# A lower bound that keeps the on-site repulsion, by freezing one spin at a time: the π electrons of acrylamide with its C2–C3 bond stretched to 1.95 Å

Acrylamide (C₃H₅NO, SMILES C=CC(N)=O, with its heavy atoms numbered from the left), with its C2–C3 bond stretched from 1.49 to 1.95 Å. Bond lengths in Å: C1–C2 1.32; C3–O 1.21. We keep 6 electrons in 5 atom-centred combinations of RHF/6-31G orbitals, and freeze the other 32. They are 1 = p(C1), 2 = p(C2), 3 = p(C3), 4 = p(N), 5 = p(O). Only the Coulomb integrals (pp|qq) are kept, and the mean field of the others is included in h.

H = Σ h_pq E_pq + ½ Σ (pq|rs) (E_pq E_rs − δ_qr E_ps), where E_pq = a†_p↑ a_q↑ + a†_p↓ a_q↓. It is defined by these rounded integrals, in units of 10 millihartree, with h_pq = h_qp and (pq|rs) = (qp|rs) = (rs|pq). Any others are zero.
h11 = −129, h22 = −150, h33 = −186, h44 = −189, h55 = −192, h12 = −15, h23 = −6, h25 = 1, h34 = −14, h35 = −17, h45 = 2
(11|11) = 61, (11|22) = 33, (11|33) = 18, (11|44) = 13, (11|55) = 15, (22|22) = 62, (22|33) = 25, (22|44) = 18, (22|55) = 18, (33|33) = 65, (33|44) = 33, (33|55) = 37, (44|44) = 68, (44|55) = 22, (55|55) = 81

Proved bounds are rounded outwards, gaps and percentages come from the printed bounds, and a number after “at most” is rounded up. Means, estimates and other approximate numbers below are rounded one at a time, so a list of them can miss its exact total in the last digit, and one that shows as zero may just be small.

The aim is to bound the lowest energy E of 6 electrons from below, by an argument whose matrices have only one row for each orbital. Write n1 = E_11, T12 = E_12 + E_21 and so on, and |A|² = A†A.

## A trial state

For an upper bound use a Gutzwiller state ψ. Start from the determinant with these molecular orbitals, given as unnormalized combinations of orbitals 1 to 5:
two electrons in each of (−1, 0, 8, 0, 20), (−1, 0, 5, 20, −2) and (20, 15, 2, 0, 0)
Expand it in occupations of the original orbitals, and multiply each term by g_p for every doubly occupied p, with g = (0.45, 0.9, 0.9, 0.6, 0.5).
Summing exactly over its 100 determinants gives, for the occupations and the main hops,
⟨n1⟩ ≈ 0.97, ⟨n2⟩ ≈ 1.03, ⟨n3⟩ ≈ 0.80, ⟨n4⟩ ≈ 1.76, ⟨n5⟩ ≈ 1.45, ⟨T12⟩ ≈ 1.80, ⟨T23⟩ ≈ 0.24, ⟨T34⟩ ≈ 1.06, ⟨T35⟩ ≈ 1.54
The one-electron part of H has the mean −1108.81 and the repulsion 406.21, both rounded up, so E ≤ −702.60.

## Dropping the fluctuations

Measure the charges from round values near their means, δn = n − (1, 1, 0.8, 1.8, 1.4), and let W = ½ Σ (pp|qq) δn_p δn_q, summed over all p and q. Then
H − W = −585.64 − 6.7 n1 − 8.4 n2 − 12.3 n3 − 12.4 n4 − 16.9 n5 − 15 T12 − 6 T23 + T25 − 14 T34 − 17 T35 + 2 T45
Call the matrix of this one-electron operator F. Its eigenvalues, rounded down and checked exactly, are −35.59, −22.56, −16.03, 5.29 and 12.16. The Coulomb matrix (pp|qq) is positive definite, so dropping W and filling the lowest levels gives Onsager's bound, E ≥ −585.64 − 2·35.59 − 2·22.56 − 2·16.03 = −734.

That is about 31.40 below the upper bound, and ⟨W⟩ in ψ accounts for 25.18 of it, because hopping keeps the charges fluctuating:
⟨δn1²⟩ ≈ 0.29, ⟨δn2²⟩ ≈ 0.29, ⟨δn3²⟩ ≈ 0.39, ⟨δn4²⟩ ≈ 0.20, ⟨δn5²⟩ ≈ 0.30

## How much on-site repulsion can be kept

The next argument can handle on-site terms ½ u_p δn_p², so take as much of them out of W as leaves the rest a sum of squares. Then Σ u_p c_p² can't exceed Σ (pp|qq) c_p c_q for any charges c that add up to zero. The tightest limits from moving one charge between two orbitals, along with the tightest for each orbital, are
u1 + u2 ≤ 57, u2 + u3 ≤ 77, u3 + u4 ≤ 67, u3 + u5 ≤ 72
W is smallest on a pattern of charges near c = (2, −3, 3, −1, −1), which gives the limit 4 u1 + 9 u2 + 9 u3 + u4 + u5 ≤ 634.
Each unit of u_p gains about ½ ⟨δn_p²⟩, and the estimates here use unrounded values. Equal values can go up to about 26.3, for an estimated gain of 19.4. By this estimate, it is better to spend where the fluctuation is largest for its coefficient in these limits. Within the limits from every possible c, we maximize a weighted sum of the √(u_p + ū), where ū is the limit for equal values. We try weighting by the fluctuations, and then by how fast each u_p raises the next argument's bound, and keep the u with the higher bound. Tuning numerically gives
u = (24, 28, 15, 48, 52), with an estimated gain of 23.2.
With these values, the rest of W is smallest on a pattern of charges near c = (1, −1, 1, 0, −1), which gives the limit u1 + u2 + u3 + u5 ≤ 121.
The δn add up to zero, so eliminate δn5 from W′ = W − ½ Σ u_p δn_p² and complete the square in each of the others in turn. The weights are about 18, 1.8, 0.89 and 0.52, all positive, so W′ ≥ 0, and dropping it leaves a Hubbard model.

## Freezing one spin at a time

Let z_p = n_p − 1 and s_pσ = 2 a†_pσ a_pσ − 1, which is ±1. Then ½ u_p z_p² = Δ_p (1 + s_p↑ s_p↓), with Δ = u/4. Following Langer and Mattis, give half of this interaction to each spin. The up electrons then move in a potential ±Δ_p that the down electrons set:
K↑ = Σ M_pq (a†_p↑ a_q↑ − ½ δ_pq), with M_pq = f_pq + δ_pq Δ_p s_p↓,
and likewise for K↓. Off the diagonal, f = F. On it, f_pp = F_pp − u_p z̄_p − μ − v_p, where z̄ = z − δn is roughly the mean of z, and μ is a chemical potential, which is tuned, and usually puts zero between the filled and empty eigenvalues of f, or near a half-filled one. The terms v_p z_p are held back to cancel ones that the squares will produce, so v is adjusted to match those, both before and after the squares are rounded. Take
Δ = (6, 7, 3.75, 12, 13)
z̄ = (0, 0, −0.2, 0.8, 0.4)
μ = −8
v = (0.4, −0.2, 1, −9.6, −7.4)
Then f has the diagonal (0.9, −0.2, −2.3, −33.2, −22.3). The constant gains tr F + Σ Δ + ½ Σ u z̄² + μ Σ z, and becomes −585.64 − 56.7 + 41.75 + 19.82 − 8 = −588.77. So
H ≥ K↑ + K↓ − 588.77 + 0.4 z1 − 0.2 z2 + z3 − 9.6 z4 − 7.4 z5

For two vectors χ and φ, let C = Σ χ_p a_p↑ and B = Σ (Mφ)_p a_p↑. The s_p↓ commute with every a_q↑, so B†B + BB† is just |Mφ|², and the terms with six fermion operators cancel between these two squares:
|wC + B|² + |wC† − B†|² = w² |χ|² + |Mφ|² + w ([C†, B] + [B†, C])
If the χ and φ run over dual bases, the commutators add up to 4K↑. Since s² = 1, |Mφ|² = φ·Qφ + 2 Σ Δ_p φ_p (fφ)_p s_p↓, where Q = f² + Δ². So, dividing by 4w and adding the two spins,
K↑ + K↓ ≥ −Σ (w |χ|² + φ·Qφ/w)/2 − Σ r_p z_p, with r_p = Δ_p Σ φ_p (fφ)_p/w,
where the unlabelled sums run over the basis, and each member has its own w > 0. Call the first sum the cost. The lower triangle of Q, rounded, is
1: 262
2: −11, 311
3: 90, −2, 540
4: 0, 86, 463, 1446
5: −15, 80, 384, 127, 960

## Choosing the basis

The simplest choice makes χ = φ each orbital in turn, with w = √Q_pp. The cost is then about 16.2 + 17.6 + 23.2 + 38.0 + 31.0 = 126.0, which would give about −714.8 if the terms in z still cancelled. That wastes the off-diagonal part of Q. Replacing the basis vector φ⁽ᵏ⁾ by φ⁽ᵏ⁾ − x φ⁽ʲ⁾, and χ⁽ʲ⁾ by χ⁽ʲ⁾ + x χ⁽ᵏ⁾, keeps the bases dual. To second order it is best at x = Q_jk/(w_j (w_j + w_k)), where it gains Q_jk²/(2 w_j w_k (w_j + w_k)). These are the pairs with a Q_jk that is not rounded to zero, or the twelve largest if there are more, worked out from the unrounded Q.

| j, k | x | estimated gain |
| --- | --- | --- |
| 1, 2 | −0.02 | 0.01 |
| 1, 3 | 0.14 | 0.27 |
| 1, 5 | −0.02 | 0.00 |
| 2, 3 | 0.00 | 0.00 |
| 2, 4 | 0.09 | 0.10 |
| 2, 5 | 0.09 | 0.12 |
| 3, 4 | 0.33 | 1.98 |
| 3, 5 | 0.30 | 1.89 |
| 4, 5 | 0.05 | 0.10 |

No basis can bring the cost below the trace of √Q, which is about 120.8. That is reached when Σ w χχᵀ = √Q, so take the χ from completing squares in √Q, which to first order gives the x above. We choose the basis before the last adjustment of v, and so with a Q slightly different from the one shown. The dual vectors φ form a triangular matrix. Round it to one decimal, move entries below its diagonal by 0.1 where that lowers the cost, and drop those that gain almost nothing. The χ are then the exact duals of the φ, and are shown rounded. Each w is near √(φ·Qφ/|χ|²), and each cost (w |χ|² + φ·Qφ/w)/2 is rounded up.

| φ | χ | φ·Qφ | w | cost |
| --- | --- | --- | --- | --- |
| (1, 0, 0, 0, 0) | (1, 0, 0.2, −0.02, −0.02) | 261.8 | 16 | 16.51 |
| (0, 1, 0, 0, 0) | (0, 1, 0, 0.1, 0.09) | 311 | 17 | 17.81 |
| (−0.2, 0, 1, 0, 0) | (0, 0, 1, 0.4, 0.36) | 514.8 | 20 | 25.77 |
| (0.1, −0.1, −0.4, 1, 0) | (0, 0, 0, 1, −0.1) | 1143.7 | 34 | 33.99 |
| (0.1, −0.1, −0.4, 0.1, 1) | (0, 0, 0, 0, 1) | 720 | 27 | 26.84 |

They give r ≈ (0.412, −0.151, 1.057, −9.551, −7.415). Since |z_p| ≤ 1, what is left of Σ (v_p − r_p) z_p is at least −0.19. Hence
E ≥ −588.77 − 16.51 − 17.81 − 25.77 − 33.99 − 26.84 − 0.19 = −709.88
which closes 77% of the gap between Onsager's bound and the upper bound.

## Where the slack is

The lower bound is at most 7.28 below the upper bound. Evaluating each nonnegative part in ψ shows where that slack lies.

| part | slack |
| --- | --- |
| W′, the repulsion that was dropped | 1.99 |
| the squares of the first row | 0.09 |
| the squares of the second row | 0.21 |
| the squares of the third row | 0.45 |
| the squares of the fourth row | 2.35 |
| the squares of the fifth row | 1.98 |
| rounding, and the leftover terms in z | 0.19 |
| rounding of the total and of the rows above | 0.02 |

## Result

So −709.88 ≤ E ≤ −702.60 is proved for this Hamiltonian. The window is 7.28 wide (about 73 millihartree). Diagonalizing in floating point gives E ≈ −702.71, which isn't part of the proof.

# The same method for the π electrons of acrylamide with its C2–C3 bond stretched to 3.25 Å

Acrylamide (C₃H₅NO, SMILES C=CC(N)=O, with its heavy atoms numbered from the left), with its C2–C3 bond stretched from 1.49 to 3.25 Å. Bond lengths in Å: C1–C2 1.32; C3–O 1.21. We keep 6 electrons in 5 atom-centred combinations of RHF/6-31G orbitals, and freeze the other 32. They are 1 = p(C1), 2 = p(C2), 3 = p(C3), 4 = p(N), 5 = p(O). Only the Coulomb integrals (pp|qq) are kept, and the mean field of the others is included in h.

H = Σ h_pq E_pq + ½ Σ (pq|rs) (E_pq E_rs − δ_qr E_ps), where E_pq = a†_p↑ a_q↑ + a†_p↓ a_q↓. It is defined by these rounded integrals, in units of 10 millihartree, with h_pq = h_qp and (pq|rs) = (qp|rs) = (rs|pq). Any others are zero.
h11 = −115, h22 = −125, h33 = −171, h44 = −181, h55 = −187, h12 = −15, h23 = −1, h34 = −14, h35 = −17, h45 = 2
(11|11) = 61, (11|22) = 33, (11|33) = 13, (11|44) = 10, (11|55) = 11, (22|22) = 62, (22|33) = 16, (22|44) = 13, (22|55) = 13, (33|33) = 65, (33|44) = 33, (33|55) = 37, (44|44) = 68, (44|55) = 22, (55|55) = 82

The aim is to bound the lowest energy E of 6 electrons from below, by an argument whose matrices have only one row for each orbital.

## A trial state

For an upper bound use a Gutzwiller state ψ. Start from the determinant with these molecular orbitals, given as unnormalized combinations of orbitals 1 to 5:
two electrons in each of (0, 0, 7, −1, 20), (0, 0, 5, 20, −2) and (20, 17, 0, 0, 0)
Expand it in occupations of the original orbitals, and multiply each term by g_p for every doubly occupied p, with g = (0.55, 0.7, 0.9, 0.6, 0.5).
Summing exactly over its 36 determinants gives, for the occupations and the main hops,
⟨n1⟩ ≈ 1.02, ⟨n2⟩ ≈ 0.98, ⟨n3⟩ ≈ 0.74, ⟨n4⟩ ≈ 1.76, ⟨n5⟩ ≈ 1.51, ⟨T12⟩ ≈ 1.79, ⟨T34⟩ ≈ 1.10, ⟨T35⟩ ≈ 1.51
The one-electron part of H has the mean −1034.685 and the repulsion 367.123, both rounded up, so E ≤ −667.56.

## Dropping the fluctuations

Measure the charges from round values near their means, δn = n − (1, 1, 0.7, 1.8, 1.5), and let W = ½ Σ (pp|qq) δn_p δn_q, summed over all p and q. Then
H − W = −550.365 − 7.9 n1 − 6.9 n2 − 14.1 n3 − 13.5 n4 − 15.5 n5 − 15 T12 − T23 − 14 T34 − 17 T35 + 2 T45
Its eigenvalues, rounded down and checked exactly, are −35.52, −22.4, −16.27, 7.41 and 8.86. The Coulomb matrix (pp|qq) is positive definite, so dropping W and filling the lowest levels gives Onsager's bound, E ≥ −550.365 − 2·35.52 − 2·22.4 − 2·16.27 = −698.745.

That is about 31.19 below the upper bound, and ⟨W⟩ in ψ accounts for 24.33 of it, because hopping keeps the charges fluctuating:
⟨δn1²⟩ ≈ 0.28, ⟨δn2²⟩ ≈ 0.28, ⟨δn3²⟩ ≈ 0.39, ⟨δn4²⟩ ≈ 0.20, ⟨δn5²⟩ ≈ 0.29

## How much on-site repulsion can be kept

The next argument can handle on-site terms ½ u_p δn_p², so take as much of them out of W as leaves the rest a sum of squares. Then Σ u_p c_p² can't exceed Σ (pp|qq) c_p c_q for any charges c that add up to zero. The tightest limits from moving one charge between two orbitals, along with the tightest for each orbital, are
u1 + u2 ≤ 57, u2 + u3 ≤ 95, u3 + u4 ≤ 67, u3 + u5 ≤ 73
Equal values can go up to about 28.3, for an estimated gain of 20.3. Tuning numerically gives
u = (28, 28, 15, 47, 54), with an estimated gain of 23.2.
With these values, the rest of W is smallest on a pattern of charges near c = (−3, 4, 2, −3, 0), which gives the limit 9 u1 + 16 u2 + 4 u3 + 9 u4 ≤ 1193.
The δn add up to zero, so eliminate δn5 from W′ = W − ½ Σ u_p δn_p² and complete the square in each of the others in turn. The weights are about 20, 0.45, 1.1 and 0.43, all positive, so W′ ≥ 0, and dropping it leaves a Hubbard model.

## Freezing one spin at a time

Take
Δ = (7, 7, 3.75, 11.75, 13.5)
z̄ = (0, 0, −0.3, 0.8, 0.5)
μ = −9
v = (−0.1, 0.2, 1.4, −9.4, −8.1)
Then f has the diagonal (1.2, 1.9, −2, −32.7, −25.4). The constant gains tr F + Σ Δ + ½ Σ u z̄² + μ Σ z, and becomes −550.365 − 57.9 + 43 + 22.465 − 9 = −551.8. So
H ≥ K↑ + K↓ − 551.8 − 0.1 z1 + 0.2 z2 + 1.4 z3 − 9.4 z4 − 8.1 z5

The lower triangle of Q, rounded, is
1: 275
2: −47, 279
3: 15, 0, 504
4: 0, 14, 452, 1407
5: 0, 17, 438, 122, 1120

## Choosing the basis

The simplest choice makes χ = φ each orbital in turn, with w = √Q_pp. The cost is then about 16.6 + 16.7 + 22.5 + 37.5 + 33.5 = 126.8, which would give about −678.6 if the terms in z still cancelled. That wastes the off-diagonal part of Q. These are the pairs with a Q_jk that is not rounded to zero, or the twelve largest if there are more, worked out from the unrounded Q.

| j, k | x | estimated gain |
| --- | --- | --- |
| 1, 2 | −0.08 | 0.12 |
| 1, 3 | 0.02 | 0.01 |
| 2, 4 | 0.02 | 0.00 |
| 2, 5 | 0.02 | 0.01 |
| 3, 4 | 0.34 | 2.02 |
| 3, 5 | 0.35 | 2.28 |
| 4, 5 | 0.05 | 0.08 |

No basis can bring the cost below the trace of √Q, which is about 121.5. That is reached when Σ w χχᵀ = √Q, so take the χ from completing squares in √Q, which to first order gives the x above.

| φ | χ | φ·Qφ | w | cost |
| --- | --- | --- | --- | --- |
| (1, 0, 0, 0, 0) | (1, −0.1, 0, 0, 0) | 275.4 | 17 | 16.69 |
| (0.1, 1, 0, 0, 0) | (0, 1, 0, 0, 0) | 272.1 | 16 | 16.51 |
| (0, 0, 1, 0, 0) | (0, 0, 1, 0.4, 0.46) | 504 | 19 | 26.3 |
| (0, 0, −0.4, 1, 0) | (0, 0, 0, 1, −0.1) | 1126.6 | 33 | 33.74 |
| (0, 0, −0.5, 0.1, 1) | (0, 0, 0, 0, 1) | 801.9 | 28 | 28.32 |

They give r ≈ (−0.16, 0.18, 1.37, −9.41, −8.05). Since |z_p| ≤ 1, what is left of Σ (v_p − r_p) z_p is at least −0.17. Hence
E ≥ −551.8 − 16.69 − 16.51 − 26.3 − 33.74 − 28.32 − 0.17 = −673.53
which closes 81% of the gap between Onsager's bound and the upper bound.

## Where the slack is

The lower bound is at most 5.97 below the upper bound.

| part | slack |
| --- | --- |
| W′, the repulsion that was dropped | 1.11 |
| the squares of the first row | 0.02 |
| the squares of the second row | 0.07 |
| the squares of the third row | 0.41 |
| the squares of the fourth row | 2.06 |
| the squares of the fifth row | 2.12 |
| rounding, and the leftover terms in z | 0.17 |
| rounding of the total and of the rows above | 0.01 |

## Result

So −673.53 ≤ E ≤ −667.56 is proved for this Hamiltonian. The window is 5.97 wide (about 60 millihartree). Diagonalizing in floating point gives E ≈ −667.62, which isn't part of the proof.